CH₃ torsion in 1-acetylpyrrole: the A–E splitting

The CH₃ group of 1-acetylpyrrole (SMILES CC(=O)n1cccc1), with the dihedral O–C–N–C near 0°, turns about its C–C bond. In cm⁻¹, on 2π-periodic functions,

H = −5.32 d²/dφ² + V, V = 509(1 − cos 3φ)/2 − 7(1 − cos 6φ)/2.

V was fitted to MP2/def2-TZVP energies along a relaxed scan, and F = 5.32 comes from the reduced moment of inertia; the rounded numbers define H.

H mixes the waves exp(imφ) only within a class of m modulo 3. Let E_A and E_E be the lowest levels for m ≡ 0 and m ≡ 1, and bound δ = E_E − E_A. All claims are about this model, not about experiment.

Bounds, including derived ones, are rounded outwards (lower ones down, upper ones up). Widths, ratios and the difference of two Ritz values come from the printed numbers.

With c = cos 3φ, V = 247.5 − 254.5c + 7c² ≥ 0. The positive function exp(bc) has local energy Hψ/ψ = V + 47.88(bc − b²(1 − c²)). At b = 1.46 that is 145.439 − 184.5952c + 109.061c², least at c = 0.846, so by Barta's inequality both levels are at least 67.32.

In plane waves the diagonal is 5.32m² + 251, and m is coupled to m ± 3 by −127.25 and to m ± 6 by 1.75. For E_E keep the 5 waves m = −5, −2, 1, 4, 7, whose diagonal entries are 384, 272.28, 256.32, 336.12, 511.68. The lowest eigenvector of this block is about (0.237, 0.584, 0.671, 0.376, 0.107), and gives E_E ≤ 75.37.

Since V ≥ 0 and E_E ≤ 75.4, on the omitted waves H − E_E is at least the diagonal matrix 5.32m² − 75.4, which is 265.08 at m = −8, 456.6 at m = 10, 568.32 at m = −11 and 823.68 at m = 13, and larger beyond. Eliminating them (a Schur complement) therefore takes at most Σₘ H_am H_mb/(5.32m² − 75.4) from the block, as a matrix in a and b. The corners lose 127.25²/265.08 + 1.75²/568.32 = 61.091 at m = −5 and 127.25²/456.6 + 1.75²/823.68 = 35.467 at m = 7; the off-diagonal entries beside them lose −0.840 and −0.488, and the diagonal loses 0.0116 at m = −2 and 0.00671 at m = 4. With 71.00 subtracted from its diagonal, the lowered block has the positive pivots 251.9, 137.8, 69.45, 37.77, 0.67. So E_E ≥ 71.00.

Keeping more waves of least |m| in each class gives:

waves | E_A | E_E | δ | width/final δ | time
1 | ≤ 251.0 | ≤ 256.4 | no bound | – | 2 ms
3 | [6, 95] | [−216, 98] | [−311, 92] | 140000 | 8 ms
5 | [72.13, 74.68] | [71.00, 75.37] | [−3.7, 3.3] | 2400 | 20 ms
7 | [73.211, 73.264] | [73.19, 73.31] | [−0.08, 0.10] | 62 | 30 ms
9 | [73.22528, 73.22578] | [73.2280, 73.2294] | [0.0022, 0.0042] | 0.69 | 40 ms
11 | [73.2253756, 73.2253777] | [73.2282727, 73.2282797] | [0.0028950, 0.0029041] | 0.0031 | 60 ms
13 | [73.225375945, 73.225375950] | [73.228273775, 73.228273792] | [0.002897825, 0.002897847] | 7.6×10⁻⁶ | 90 ms

With 1 wave the omitted floor, 47.88 at |m| = 3, is not above the rounded upper bound 251, so E_A has no Schur bound. Barta's bound misses E_A by 5.9, or 2000 times δ, and the Schur bound overtakes it with 5 waves. The two levels' brackets separate with 9 waves. The difference of two Ritz values is no bound: with 7 waves it is 0.046. For 1-acetylpyrrole the splitting is 86.874 to 86.876 MHz, 0.000545 of the free rotor's value 5.32 cm⁻¹.

Changing one thing at a time:

change | waves | E_A | δ | lower end/0.002897825
CD₃ (F = 2.7) | 17 | [52.738, 52.739] | [1.352×10⁻⁵, 1.353×10⁻⁵] | 0.00467
CT₃ (F = 1.83) | 19 | [43.618, 43.619] | [2.519×10⁻⁷, 2.520×10⁻⁷] | 8.69×10⁻⁵
cos 6φ term dropped | 13 | [74.930, 74.931] | [0.00271930, 0.00271938] | 0.938
coefficient 509 lowered to 430 | 13 | [66.784, 66.785] | [0.007290, 0.007291] | 2.52
coefficient 509 raised to 590 | 13 | [79.313, 79.314] | [0.001196, 0.001197] | 0.413

Without the term in cos 6φ H is Mathieu's operator with q = 509/47.88 ≈ 10.6307. The deep-well formula 287.28·√(2/π)·q^(3/4)·exp(−4√q) gives 0.002925, which is 1.08 times the certified 0.00271930.

Gaps and ratios use the printed bounds unless stated. Intermediate decimals and uncertified values are each rounded from full precision. The final splitting is the row with 13 waves.